Bottom of the lowest band, from local energies, in a body-centred cubic lattice with space group I2₁3

A particle in the infinite continuum has H = −∇² + V, where

V = 5 C₁
C₁ = sin(3x + z) − sin(3x − z) + cyclic

Lengths are in units of a/2π and energies of (2πħ/a)²/2m, for a cube of side a. Reciprocal vectors G = (h, j, l) have integer entries with h + j + l even, and |G|² = h² + j² + l². Bound the least energy E₀, which is measured from V's mean. “+ cyclic” adds the two images, under x → y → z → x, of all the terms before it in its sum.

Bounds are rounded outwards (lower ones down, upper ones up). Percentages come from the printed numbers.

Term by term V ≥ −(5×6) = −30, and subdividing the cell proves V ≥ v = −26.5. To improve on E₀ ≥ −26.5, write H = (∇ + ∇S)†·(∇ + ∇S) + ε, with S real and periodic. Here ε = V + ∇²S − |∇S|² is the local energy of exp(−S). The first term is nonnegative and annihilates exp(−S), so min ε ≤ E₀ ≤ max ε (Barta).

Build S from C₁. Each symmetrized wave C below has −∇²C = tC, so its coefficient in ∇Cᵢ·∇Cⱼ is that in CᵢCⱼ times (tᵢ + tⱼ − t)/2.

wave | t | size at most
C₁ | 10 | 6
C₂ = cos 2x + cos 2y + cos 2z | 4 | 3
C₃ = cos 3x sin y sin 2z + cyclic | 14 | 3
C₄ = sin 4x cos 3y sin z + cyclic | 26 | 3
C₅ = cos 6x + cos 6y + cos 6z | 36 | 3
C₆ = cos(6x + 2z) + cos(6x − 2z) + cyclic | 40 | 6

C₁² = 3 − C₂ − 4 C₃ + 4 C₄ + C₅ − (1/2) C₆, so |∇C₁|² = 30 − 8 C₂ − 12 C₃ − 12 C₄ − 8 C₅ + 5 C₆

For S = s₁C₁, ε has mean −30 s₁², and its terms include C₁ times 5 − 10 s₁.

The coefficient 0.5 would make ∇²S cancel V. Tuned for a term-by-term estimate, S = 0.17 C₁ gives
ε = −0.867 + 3.3 C₁ + 0.2312 C₂ + 0.3468 C₃ + 0.3468 C₄ + 0.2312 C₅ − 0.1445 C₆.
The waves add up to at most 24.135 in size, so E₀ ≥ −25.01.

Tuned for the true minimum, S = 0.28 C₁ gives
ε = −2.352 + 2.2 C₁ + 0.6272 C₂ + 0.9408 C₃ + 0.9408 C₄ + 0.6272 C₅ − 0.392 C₆.
Subdivision proves −12.37 ≤ ε ≤ 11.7 everywhere.

Since min ε is concave in S, it can be maximized numerically, and then proved by subdivision. The listed waves join S in order of their terms' sizes in the last ε above. The shortfall is measured from the upper end of −8.73 ≤ E₀ ≤ −8.72, which Ritz's method and a Schur complement give in 501 fully symmetric functions (the ground state is positive, so it has that symmetry).

waves in S | rounded coefficient of C₁ | E₀ ≥ | relative shortfall | time
C₁ | 0.28 | −12.37 | 42% | 0.1 s
+ C₃, C₄ | 0.22 | −12.27 | 41% | 1.6 s
+ C₂, C₅, C₆ | 0.37 | −9.92 | 14% | 0.8 s

Add one wave to C₁ and optimize again. C₂ with a rounded coefficient of 0.029 gives E₀ ≥ −12.04 (removing 9.0% of the shortfall), C₄ with −0.011 gives −12.27 (2.7%), C₅ with 0.024 gives −11.61 (21%) and C₆ with −0.015 gives −10.63 (48%). C₃ removes little or nothing.

Second-order perturbation theory gives −5²×3/10 ≈ −7.500, which is provably too high, by about 14% of |E₀|.